10 + 6 + 1 unequal charges on the sphere S² with the Riesz repulsion 1/r²

17 classical particles lie on the unit sphere in ℝ³: 10 of kind A with charge q = 1, 6 of kind B with charge q = 4 and 1 of kind C with charge q = 10. A pair at chord distance r has the energy qq′ times 1/r². Enclose the lowest total energy E₀.

Bounds are rounded outwards (lower ones down, upper ones up). Unless stated otherwise, gaps come from the printed bounds, and shares of the gap are rounded so that they add up.

With t = x·y = 1 − r²/2, two unit charges have f(t) = 1/(2 − 2t). The zonal polynomials of S² are P₁ = t, P₂ = (3t² − 1)/2, P₃ = (5t³ − 3t)/2, P₄ = (35t⁴ − 30t² + 3)/8, … By the addition theorem, Σ_ij z_i z_j P_k(t_ij) ≥ 0 for any weights z.

First take z = q. Then any h = Σ c_k P_k ≤ f with c₁, c₂, … ≥ 0 gives E₀ ≥ [1936c₀ − 206h(1)]/2, as Σq = 44 and Σq² = 206. That is the Delsarte–Yudin problem for M = 968/103 ≈ 9.398 equal particles. If their low multipoles vanished, a particle's partners would have Σ t^j = M⟨t^j⟩ − 1, with the uniform average ⟨t^j⟩, that is −1, 2.1327, −1, 0.8796, −1, … The best h of degree m touches f at the nodes t of their Gauss or Radau rule, with weights w, and proves 103 Σ w f. The table uses the unrounded t and w.
m | t (w) | f(t) | lower bound
1 | −0.119 (8.4) | 0.4468 | 386
2 | −1 (1.98), 0.153 (6.42) | 0.2500, 0.5904 | 441.1
3 | −0.679 (3.64), 0.309 (4.76) | 0.2977, 0.7234 | 466.3
4 | −1 (0.3), −0.626 (3.48), 0.320 (4.62) | 0.2500, 0.3075, 0.7348 | 467.5

A single h touches f at the same t for all pairs, whatever their charges. Instead give pairs of the kinds a and b their own h_ab = c_ab + Σ G_k[a, b] P_k ≤ f. If the matrices G_k are positive semidefinite, each multipole term T_k = ½ Σ_ij q_i q_j G_k[a_i, a_j] P_k(t_ij) is nonnegative, and E is a constant plus Σ_pairs qq′(f − h_ab) + Σ T_k. A certificate of degree 3, checked in interval arithmetic, is
h_AA = 0.7448 + 1.116 P₁ + 0.863 P₂ + 0.56 P₃
h_AB = 0.7409 + 0.937 P₁ + 0.627 P₂ + 0.301 P₃
h_AC = 0.6837 + 0.72 P₁ + 0.383 P₂ + 0.125 P₃
h_BB = 0.7065 + 0.788 P₁ + 0.456 P₂ + 0.165 P₃
h_BC = 0.6389 + 0.605 P₁ + 0.278 P₂ + 0.067 P₃
The lone C has no pair of its own, and G_k[C, C] = 0.465, 0.171, 0.028. The G_k pass an exact positivity test, with determinants 4.4×10⁻⁷, 3.5×10⁻⁷, 1.6×10⁻⁷. The constant is qq′c_ab for each pair, less ½q² Σ_k G_k[a, a] for each particle:
E₀ ≥ 45 × 0.7448 + 240 × 0.7409 + 100 × 0.6837 + 240 × 0.7065 + 240 × 0.6389 − 5 × 2.539 − 48 × 1.409 − 50 × 0.664 = 489.071.

Semidefinite programs give the best certificates. The middle columns are the dual optimum's nearest shell with at least 0.05 partners, as t (partners), and are uncertified.
degree | A around A | A around B | A around C | B around B | B around C | lower bound | seconds
1 | 0.051 (9) | −0.019 (10) | −0.159 (10) | −0.094 (5) | −0.245 (6) | 390 | 0.07
2 | 0.391 (5.82) | 0.293 (7.45) | 0.098 (10) | 0.18 (4.1) | −0.047 (3.94) | 451.7 | 0.1
3 | 0.623 (5.63) | 0.497 (4.26) | 0.236 (8.01) | 0.34 (3.41) | 0.024 (3.18) | 489.3 | 0.1
5 | 0.766 (2.43) | 0.595 (3.56) | 0.387 (8.03) | 0.371 (3.07) | 0.049 (1.75) | 508.17 | 0.2
7 | 0.782 (1.49) | 0.618 (3.78) | 0.413 (7.74) | 0.38 (2.73) | 0.071 (0.93) | 510.76 | 0.4
12 | 0.77 (1.42) | 0.623 (3.74) | 0.43 (7.53) | 0.405 (2.44) | 0.113 (0.4) | 511.48 | 0.8
20 | 0.77 (1.42) | 0.623 (3.74) | 0.43 (7.53) | 0.405 (2.44) | 0.113 (0.4) | 511.48 | 1.3

The best of 800 numerical descents (point group C1) has its nearest pairs in these ranges (up to four in a row).
pairs | t (partners) | energy of all such pairs
A around A | 0.82 to 0.72 (1.8), 0.38 to 0.06 (2.6), −0.002 (0.2), −0.08 (0.2) | 36.99
A around B | 0.67 to 0.56 (3.17), 0.47 (0.17), 0.2 (0.17), 0.14 (0.17) | 165.88
A around C | 0.47 to 0.42 (6), 0.32 (1), −0.06 (1), −0.66 to −0.69 (2) | 71.87
B around B | 0.45 to 0.32 (2.67), −0.08 (0.33), −0.19 (0.33), −0.26 (0.33) | 146.26
B around C | 0.12 (1), −0.3 to −0.41 (4), −1 (1) | 91.69
So 511.48 ≤ E₀ ≤ 512.69. Relative to the upper bound, the gap is 8.8% with a single h of degree 4, and with matrices 24% at degree 1, 12% at 2, 4.6% at 3, 0.88% at 5, 0.38% at 7, 0.24% at 12 and 0.24% at 20.

From unrounded values, the last gap comes from f − h on AB pairs (18%), T₂ (13%), T₆ (8%), f − h on AA pairs (8%) and other terms, each no larger (53% in all). In the degree-20 certificate, the top eigenvectors of G₁, G₂, …, times the charges, weight a C 5.51, 3.45, 1.57, 0.08, −0.95, −1.38, −0.84, 0.58 times as much as an A, against the charge ratio 10.